A two-dimensional donor in a magnetic field B = 20

With a fixed charge and no spin, H = ½(p + A)² − 1/r, with A = (−10y, 10x), in effective atomic units. Enclose E, the lowest level with L_z = m = −3, in the 2D continuum.

Bounds, including intermediate ones, are rounded outwards (lower ones down, upper ones up), and each ε up to which W ≥ 0 is proved is rounded down. Gaps and percentages come from the printed numbers.

In this sector H = H₀ − 1/r with H₀ = ½p² + 50r² − 30. Its transverse frequency is 10. Its spectrum in the sector starts at E₀ = 4·10 − 30 = 10.

Dropping the diamagnetic term leaves the Coulomb level n = 7/2, so E ≥ −2/49 − 30. By the diamagnetic inequality, 0.22(p + A)² − 1/r ≥ −2/0.44. The rest of H is at least 5.599, so E ≥ 1.053. The tangent 50r² ≥ 29.732 − 4.42/r² turns |m| = 3 into 0.4 and n into 0.9, so E ≥ −0.886. Giving 0.022p² to the attraction puts its level n = 7/2 at −(2/49)/0.044. Then H₀ − 0.022p² starts at 40·√0.956 − 30 ≥ 9.110. Together, E ≥ 8.182. From above, the trial function r³ e^(−λr) with n = 7/2 has ⟨H⟩ = 0.5λ² − (2/7)λ − 30 + 900/λ², and λ = 6.6 gives E ≤ 10.556.

To prove E ≥ ε, show that H − ε has no negative eigenvalue. For a share t of the kinetic energy, write H − ε = [t(p² + λ²)/2 − 1/r] + W. The bracket is diagonal in the Sturmians, which are Coulomb functions with the common exponent λ and ⟨1/r⟩ = 1. Its entries are tλn − 1, with n = radial nodes + |m| + ½, so only the first few are negative. If W ≥ 0, then W ≥ WP(PWP)⁻¹PW for any projector P (Aronszajn), and with P on a few Sturmians that leaves a finite matrix. For one function φ, with w = ⟨s, Wφ⟩ on each Sturmian s, the determinant changes sign, so that one negative eigenvalue is lifted, if ⟨φ, Wφ⟩ + Σw²/(tλn − 1) < 0. Sturmians left out of a table have w = 0.

Take t = 0.03396, λ = 8 and ε = 8.228. Then H₀ − 0.01698p² starts at 40·√0.96604 − 30 ≥ 9.3149. That is at least ε + tλ²/2 = 9.31472, so W ≥ 0. For the single Sturmian φ with n = 7/2,
  Wφ = [27.04912/r − 70.228 + 50r²]φ.
The table has each operator's element between s and φ at λ = 1. By scaling, w is their sum with the weights −70.228/8 = −8.7785 and 50/8³ ≈ 0.097656, plus 27.04912 for s = φ.
s (n) | overlap | r² | w | tλn − 1 | w²/(tλn − 1)
7/2 | 7/2 | 63 | 2.477 | −0.04912 | −124.9
9/2 | −√7/2 | −27√7 | 4.637 | 0.22256 | 96.61
11/2 | 0 | 27√7/2 | 3.488 | 0.49424 | 24.62
13/2 | 0 | −3√21/2 | −0.6713 | 0.76592 | 0.5884
The last column and ⟨φ, Wφ⟩ = 2.477 add up to −0.60 < 0. That lifts the bracket's only negative entry, so E ≥ 8.228.

Now P takes all Sturmians with n ≤ N. The upper bound is Rayleigh–Ritz's in the same shells, with its own λ, and both are checked in interval arithmetic.
N | functions | λ | t | lower | upper | gap/binding | seconds, given λ
7/2 | 1 | 8 | 0.034 | 8.22 | 10.6 | 1.4 | 0.01
9/2 | 2 | 10 | 0.02521 | 8.232 | 8.86 | 0.36 | 0.01
11/2 | 3 | 12 | 0.01919 | 8.232 | 8.45 | 0.12 | 0.01
15/2 | 5 | 12 | 0.01915 | 8.2363 | 8.257 | 0.012 | 0.01
19/2 | 7 | 10 | 0.02514 | 8.23699 | 8.2398 | 0.0016 | 0.01
25/2 | 10 | 10 | 0.02514 | 8.23699 | 8.237257 | 1.5e-4 | 0.01
33/2 | 14 | 10 | 0.02513 | 8.237190 | 8.2372439 | 3.1e-5 | 0.01
45/2 | 20 | 20 | 0.008 | 8.23724381649 | 8.23724381684 | 2.0e-10 | 0.009
The binding energy obeys 1.76275618316 ≤ E₀ − E ≤ 1.76275618351, and relative gaps use its lower end. The earlier lower bounds fall short of the best upper one by 2170% (free atom), 408% (diamagnetic inequality), 518% (tangent), 3.1% (shared kinetic energy) and 0.52% (one-function projection). For a host like ZnSe (mass 0.16, permittivity 9) the energy unit is 53.8 meV, so this level lies about 94.8 meV below E₀ at 1490 T.

At N = 33/2 and λ = 10, a small t leaves more Sturmians with tλn < 1, and a large t makes W ≥ 0 fail sooner:
t | 1/(tλ) | W ≥ 0 is proved up to ε = | lower
0.003 | 33.3 | 9.789 | none found
0.006 | 16.7 | 9.579 | 8.2273
0.01 | 10.0 | 9.299 | 8.23695
0.02513 | 3.98 | 8.2377 | 8.237190
0.05 | 2.00 | 6.487 | 6.48

The best Ritz function's moments (uncertified), with the first trial's in brackets, are ⟨1/r⟩ ≈ 1.77 (1.89) and ⟨r²⟩ ≈ 0.391 (0.413).

Other levels, bounded the same way:
sector | level | lower | upper | level − E ≥ | ≤
m = 0 | 1 | 3.5928 | 3.5929 | −4.6445 | −4.6443
m = −1 | 1 | 7.1292 | 7.1295 | −1.1081 | −1.1077
m = −2 | 1 | 7.8753 | 7.8754 | −0.3620 | −0.3618

The sector's lowest level of H + gr² is concave in g, and its slope is the mean ⟨r²⟩. So the chords between lower bounds at ±g and E ≤ 8.23724381684 enclose that mean.
g | lower at g | lower at −g | mean ≥ | ≤
20 | 15.41218046330 | −0.56891580761 | 0.358 | 0.441
2 | 9.01214237115 | 7.44686299456 | 0.3874 | 0.3952
0.1 | 8.27634877798 | 8.19810016845 | 0.39104 | 0.39144
The magnetic moment is −dE/dB = 1.5 − 5⟨r²⟩, so it lies between −0.4572 and −0.4552.